A ±J spin glass on the three-leg ladder, repeating every 24 sites

The infinite three-leg ladder consists of the integer points (x, y) with y = 0, 2 (type A) or 1 (type B), with metric R² = x² + y². Spins σ = ±1 have H = −Σ J σσ′, with bonds on the pairs at R² = 1. The couplings have period (8,0). A cell's sites are a (0,0), b (1,0), c (2,0), d (3,0), e (4,0), f (5,0), g (6,0), h (7,0), i (0,1), j (1,1), k (2,1), l (3,1), m (4,1), n (5,1), o (6,1), p (7,1), q (0,2), r (1,2), s (2,2), t (3,2), u (4,2), v (5,2), w (6,2), x (7,2). Two letters name a bond, which may cross into the next cell. Unless listed, J = 1.

Sample 1: J = −1 on ab, ah, ai, bc, ck, fg, iq, ks, op, qr, st.
Sample 2: J = −1 on ah, bj, cd, de, fn, ip, jr, no, ow, qx, rs, uv, vw.
Sample 3: J = −1 on ah, bc, bj, em, gh, ip, lt, mn, nv, op, uv, vw.
Sample 4: J = −1 on ab, bc, cd, jk, jr, lt, mn, mu, no, px, uv, vw.

Bound each sample's ground-state energy per cell, E₀, over all configurations of the infinite lattice.

Per cell, E = −S + 2W, where S is the sum of the strengths |J|, and W is that sum over the broken (positive) terms. A loop with a negative product of J is frustrated: it must break a bond. If such loops are weighted so that those through each term add to at most its strength, their total weight is at most W. Those tried here repeat no letter, and loops must close in the infinite lattice.

Sample 1 has S = 40. Its shortest candidates have 4 terms (cdlk, fgon, ghpo, ipxq, jksr, opxw), and the best weights give W ≥ 4.
The certificate puts weight 1 on cdlk, ghpo, ipxq, jksr. So E₀ ≥ −40 + 2·4 = −32.
Setting σ = +1 only on b, g, h, i, j, k, p, r, s breaks go, kl, ks, px, so W = 4 and E₀ = −32. A ground state can break terms with spare strength only at zero density, and here these are ab, ah, ai, bc, bj, de, ef, em, fg, fn, ij, lm, lt, mn, mu, no, nv, ow, qr, st, tu, uv, vw, wx.

Sample 2 has S = 40. Its shortest candidates have 4 terms (abji, bckj, cdlk, deml, efnm, ijrq, mnvu, nowv, opxw), and the best weights give W ≥ 5.
The certificate puts weight 1 on bckj, deml, ijrq, mnvu, opxw. So E₀ ≥ −40 + 2·5 = −30.
Setting σ = +1 only on a, b, d, i, n, q, r, v breaks bc, dl, ij, mn, ow, so W = 5 and E₀ = −30. Strength is spare on ab, ah, ai, cd, ef, fg, fn, gh, go, hp, ip, kl, ks, lt, no, qx, rs, st, tu, vw.

Sample 3 has S = 40. Its shortest candidates have 4 terms (abji, deml, ipxq, klts, lmut, mnvu, opxw), and the best weights give W ≥ 5.
The certificate puts weight 1 on abji, deml, ipxq, klts, mnvu. So E₀ ≥ −40 + 2·5 = −30.
Setting σ = +1 only on b, h, l, m, p, v breaks ab, dl, kl, mu, px, so W = 5 and E₀ = −30. Strength is spare on ah, bc, cd, ck, ef, fg, fn, gh, go, hp, jk, jr, no, op, ow, qr, rs, tu, vw, wx.

Sample 4 has S = 40. Its shortest candidates have 4 terms (abji, cdlk, efnm, fgon, ijrq, ipxq, klts, mnvu, opxw), and the best weights give W ≥ 5.
The certificate puts weight 1 on abji, cdlk, fgon, mnvu, opxw. So E₀ ≥ −40 + 2·5 = −30.
Setting σ = −1 only on b, d, e, f, j, l, m, n, v breaks fg, ij, kl, mn, px, so W = 5 and E₀ = −30. Strength is spare on ah, bc, de, ef, em, gh, hp, ip, iq, jk, jr, ks, lm, lt, qr, qx, rs, st, tu, vw.

All this took 0.2 s, with the cell's loops already listed.